The Hartree–Fock weight in OHCHCHCHCHBH₂, from energy moments

C₄H₇BO is the planar all-trans zigzag OH–CH–CH–CH–CH–BH₂, numbered 1 to 6 in that order. Its chain bonds lie in the yz plane at ±30° to +y, with the even atoms towards +z, and all its angles are 120°, with the zigzag continued by the H on O1. It has O1–C2 = 1.34, C2–C3 = 1.36, C3–C4 = 1.44, C4–C5 = 1.37, C5–B6 = 1.53, O–H = 0.97, C–H = 1.09 and B–H = 1.19 Å. Ĥ is the Coulomb Hamiltonian of 6 π electrons (38 more are frozen) in 6 orbitals: π₁² π₂² π₃² of Hartree–Fock (RHF) in cc-pVDZ, and the 3 virtual π combinations closest to the STO-3G space. Its rounded integrals define a finite-basis problem, not the continuum one. Energies are in mEh, with totals counted from E(RHF) = −255.055 Eh. The Fock levels are π₁ −596 (75% on O1), π₂ −432 (34% on C4), π₃ −301 (33% on C5), π₄ 151 (35% on B6), π₅ 300 (37% on B6) and π₆ 411 (31% on C5). Percentages are uncertified weights of orbitals on atoms and, below, of vectors in excitations i → a of the RHF determinant (only the largest are listed).

ψ is the lowest of 175 ¹A′ states (in Cs), with energy E₀. Bound w = |⟨Φ|ψ⟩|², for the RHF determinant Φ, from its Lanczos coefficients a_k (diagonal) and b_k, which encode its energy moments, and a sharp floor under the second level. Bounds are rounded outwards. Widths are taken from the printed bounds; other table entries, intermediate steps and diagnostics use unrounded values.

As exceptions, (V/D)², the share of the variance and the share of the slack come from the printed numbers.

The second ¹A′ level (87% π₃ → π₄), rounded down, is β = 233. A verified Cholesky factorization of Ĥ − β plus a rank-one term proves that only ψ lies below it (this step needs the whole matrix, and is not timed below). So w is Φ's whole weight below 233. These are the heaviest excitations in ψ, each with the norm V and mean energy D of its part of ĤΦ, and the first-order weight (V/D)² (all uncertified):
excitation | coupling V | energy D | (V/D)² | weight in ψ
π₃² → π₄² | 58 | 547 | 0.011 | 0.012
π₂ π₃ → π₄ π₆ | 63 | 1023 | 0.0038 | 0.010
π₃² → π₄ π₅ | 31 | 766 | 0.0016 | 0.0053
π₂ π₃ → π₄ π₅ | 51 | 923 | 0.0031 | 0.0047
π₃² → π₅² | 54 | 821 | 0.0043 | 0.0042

Their V² make up 39% of the variance, b₁² = 187.04². With a₁ = 0, Cantelli's inequality gives w ≥ 233²/(233² + 187.04²) ≈ 0.608. Next, a₂ = 820.78, so the Ritz values are 410.39 ∓ √(410.39² + 187.04²) = −40.61 and 861.39. As E₀ is below the first, averaging (Ĥ − 861.39)² in Φ gives w ≤ (187.04² + 861.39²)/902.00² ≈ 0.955 (Gauss). For the other side, the pivots of the Lanczos matrix minus β start from d₁ = −233, with d₂ = 820.78 − 233 + 187.04²/233 = 737.9. Closing the chain with a* = β + b₂²/d₂ = 233 + 342.13²/737.9 = 391.6 makes β an eigenvalue, with the levels −56.8, 233 and 1036.2 (Gauss–Radau) and the lowest eigenvector (1, −0.3034, 0.2315). No spectrum with these moments has less weight below β (Chebyshev–Markov–Stieltjes), so w ≥ 1/(1 + 0.3034² + 0.2315²) ≈ 0.872.

Repeating this for 9 steps (0.6 ms to find a_k and b_k), the lowest levels also enclose E₀ (Lehmann, Ritz). The last column uses the uncertified w = 0.93356:
k | a_k | b_k | d_k | a* | E₀ ≥ | E₀ ≤ | w ≥ | w ≤ | width/(1 − w)
1 | 0 | 187 | −233 | 83 | −150.2 | 0 | 0.608 | 1 | 5.9
2 | 821 | 342 | 738 | 392 | −56.8 | −40.6 | 0.872 | 0.955 | 1.2
3 | 1305 | 565 | 913 | 582 | −47.9 | −44.9 | 0.921 | 0.943 | 0.33
4 | 1500 | 801 | 917 | 932 | −46.67 | −45.77 | 0.9305 | 0.9382 | 0.12
5 | 1629 | 700 | 697 | 935 | −46.41 | −46.14 | 0.9328 | 0.9357 | 0.044
6 | 1459 | 756 | 524 | 1324 | −46.367 | −46.280 | 0.9332 | 0.9344 | 0.018
7 | 2145 | 994 | 821 | 1436 | −46.353 | −46.323 | 0.93345 | 0.93387 | 0.0063
8 | 2255 | 924 | 819 | 1277 | −46.3483 | −46.3390 | 0.93351 | 0.93367 | 0.0024
9 | 2318 | 1179 | 1042 | 1567 | −46.3467 | −46.3431 | 0.933542 | 0.933603 | 0.00092

At k = 3, 57% of the slack is in the lower bound, whose spectrum puts 0.035 at 233. The true second level has 0.0070, and the heaviest excited levels have 0.0070 at 234 (87% π₃ → π₄), 0.0081 at 628 (23% π₂ π₃ → π₄ π₅) and 0.0094 at 657 (28% π₂² → π₄²), uncertified. Lowering β to 93 or 10 would leave w ≥ 0.879 or 0.683. Knowing E₀ = −46.35 would give Eckart's w ≥ 233/279.35 ≈ 0.834, and Gordon's w ≤ 1/(1 + (46.35/187.04)²) ≈ 0.943, and then [0.923, 0.937] at k = 2, [0.9321, 0.9347] at k = 3 and [0.93320, 0.93390] at k = 4.

Varying C5–B6, with new orbitals each time:
C5–B6 | b₁ | a₂ | b₂ | β | w ≥ (Cantelli) | w at k = 2 | w later | heaviest excitation
1.30 Å | 187 | 871 | 353 | 220 | 0.581 | [0.873, 0.960] | [0.9363, 0.9402] at k = 5 | 1.3% π₃² → π₄²
1.53 Å | 187 | 821 | 342 | 233 | 0.608 | [0.872, 0.955] | [0.9328, 0.9357] at k = 5 | 1.2% π₃² → π₄²
1.70 Å | 188 | 798 | 337 | 242 | 0.624 | [0.873, 0.953] | [0.9314, 0.9337] at k = 5 | 1.3% π₂ π₃ → π₄ π₆
1.80 Å | 188 | 789 | 334 | 246 | 0.630 | [0.873, 0.952] | [0.9307, 0.9327] at k = 5 | 1.3% π₂ π₃ → π₄ π₆